Relaxation rate of a birth–death process with saturable gain

A count n = 0, 1, 2, … rises by one at rate b(n) = n(n − 1) + 16(n + 1)/(n + 6) (pairwise autocatalysis + saturable gain) and falls by one at rate d(n) = 2n + 0.02n(n − 1)(n − 2) (decay + three-body loss). Bound the generator's gap Δ, with no cut-off on n.

Bounds are rounded outwards (lower ones down, upper ones up), and the constant B in Hardy's inequality is rounded up. Percentages come from the printed bounds.

For any observable f, the differences f(n+1) − f(n) decay under a tridiagonal matrix whose row n is −d(n), a(n) = b(n) + d(n+1), −b(n+1). Constants drop out, so its lowest level is Δ. A positive trial vector with successive ratios v(n) gives Chen's Barta-type bound Δ ≥ inf κ(n), κ = a(n) − d(n)/v(n−1) − b(n+1)v(n).
With v = 1, κ = (3n⁴ − 64n³ − 1113n² − 3026n + 200)/[50(n + 6)(n + 7)], and runs 2/21, −10/7, −2.99, −4.53, −6.01, −7.41, −8.71, −9.92, −11.0, −901/75, −12.9, −13.7, −14.3, −14.9, …. Its least value is further out, at n = 17, and gives no bound.

From π(n+1)/π(n) = b(n)/d(n+1), the equilibrium π runs 9.5×10⁻¹², 1.3×10⁻¹¹, 1.4×10⁻¹¹, 1.9×10⁻¹¹, 2.9×10⁻¹¹, 5.2×10⁻¹¹, 1.0×10⁻¹⁰, 2.2×10⁻¹⁰, 5.1×10⁻¹⁰, 1.2×10⁻⁹, 2.9×10⁻⁹, 7.0×10⁻⁹, 1.7×10⁻⁸, 4.0×10⁻⁸, 9.4×10⁻⁸, 2.2×10⁻⁷, 4.8×10⁻⁷, 1.1×10⁻⁶, 2.2×10⁻⁶, 4.6×10⁻⁶, 9.3×10⁻⁶, 0.000018, …, with median 48. Hardy's inequality gives Δ ≥ 1/(4B), where B is the largest product of a tail's probability and the resistance Σ1/(πb) between it and the median. From the unrounded π, the largest on each side are 2.205×10⁻¹¹ × 3.286×10¹⁰ for n ≤ 1 and 0.2234 × 0.04807 for n ≥ 54. So Δ ≥ 1/(4 × 0.725) ≥ 0.344.

To force κ ≥ x, take p(n) = b(n+1)v(n) from the pivots p(n) = a(n) − x − b(n)d(n)/p(n−1). Long values of b, d and a are shown to five digits, but used unrounded:
n | b | d | a | p at x = 0.93, rounded down | at 0.95, up
0 | 8/3 | 0 | 14/3 | 3.736 | 3.717
1 | 32/7 | 2 | 60/7 | 5.194 | 5.162
2 | 8 | 4 | 14.12 | 7.029 | 6.971
3 | 118/9 | 6.12 | 4858/225 | 9.245 | 9.131
4 | 20 | 8.48 | 31.2 | 11.92 | 11.68
5 | 316/11 | 11.2 | 2372/55 | 15.2 | 14.64
6 | 118/3 | 14.4 | 863/15 | 19.34 | 17.9
7 | 674/13 | 18.2 | 74.566 | 24.84 | 20.91
8 | 464/7 | 22.72 | 94.366 | 32.8 | 21.4
9 | 248/3 | 28.08 | 1756/15 | 45.36 | 7.646
10 | 101 | 34.4 | 142.8 | 65.27 | −312.5
11 | 2062/17 | 41.8 | 14594/85 | 93.08 | –
12 | 1292/9 | 50.4 | 203.88 | 125.2 | –
13 | 3188/19 | 60.32 | 239.47 | 157.7 | –
14 | 194 | 71.68 | 278.6 | 189.4 | –
15 | 4666/21 | 84.6 | 321.39 | 221.2 | –
16 | 2776/11 | 99.2 | 20238/55 | 253.8 | –
17 | 6544/23 | 115.6 | 418.44 | 287.9 | –
18 | 956/3 | 133.92 | 35471/75 | 323.7 | –
19 | 354.8 | 154.28 | 531.6 | 361.5 | –
20 | 5108/13 | 176.8 | 38644/65 | 401.4 | –
21 | 11692/27 | 201.6 | 661.84 | 443.4 | –
22 | 3326/7 | 228.8 | 733.66 | 487.5 | –
23 | 15058/29 | 258.52 | 810.12 | 533.8 | –
24 | 1696/3 | 290.88 | 2674/3 | 582.3 | –
25 | 19016/31 | 326 | 30300/31 | 633 | –
26 | 663.5 | 364 | 1068.5 | 686 | –
27 | 23614/33 | 405 | 1164.7 | 741.3 | –
28 | 13084/17 | 449.12 | 1266.1 | 798.9 | –
29 | 5780/7 | 496.48 | 48052/35 | 858.8 | –
30 | 7954/9 | 547.2 | 66833/45 | 921.1 | –
31 | 34922/37 | 601.4 | 1603.0 | 985.8 | –
32 | 19112/19 | 659.2 | 1726.6 | 1053 | –
33 | 41728/39 | 720.72 | 1856.0 | 1122 | –
34 | 1136 | 786.08 | 1991.4 | 1194 | –
35 | 49366/41 | 855.4 | 2132.8 | 1269 | –
36 | 26756/21 | 928.8 | 2280.5 | 1347 | –
37 | 57884/43 | 1006.4 | 2434.5 | – | –
As p(36) ≥ b(37), continue with v = 1. Then κ(37 + j) − 0.93 ≥ (6j⁴ + 760j³ + 32757j² + 511109j + 1314508)/[100(j + 43)(j + 44)] ≥ 0, so Δ ≥ 0.93. The pivot −312.5 shows that a finite block has a level at or below 0.95, so Δ ≤ 0.95.

The same two tests, with x optimized:
pivots kept | tail v | Δ ≥ | Δ ≤ | width over the best upper bound | seconds
3 | 1 | none | 2.20 | – | 0.1
5 | 1 | none | 1.38 | – | 0.1
8 | 1 | none | 0.997 | – | 0.2
11 | 1 | none | 0.945 | – | 0.2
14 | 1 | none | 0.9395 | – | 0.2
16 | 1 | none | 0.9391 | – | 0.2
19 | 1 | none | 0.9391 | – | 0.2

So 0.93 ≤ Δ ≤ 0.9391, a width of 0.97% of the upper bound. Hardy reaches 37% of that bound. The test function n has ⟨b⟩/Var n ≈ 2329/52.3, about 47.4 times that bound (uncertified).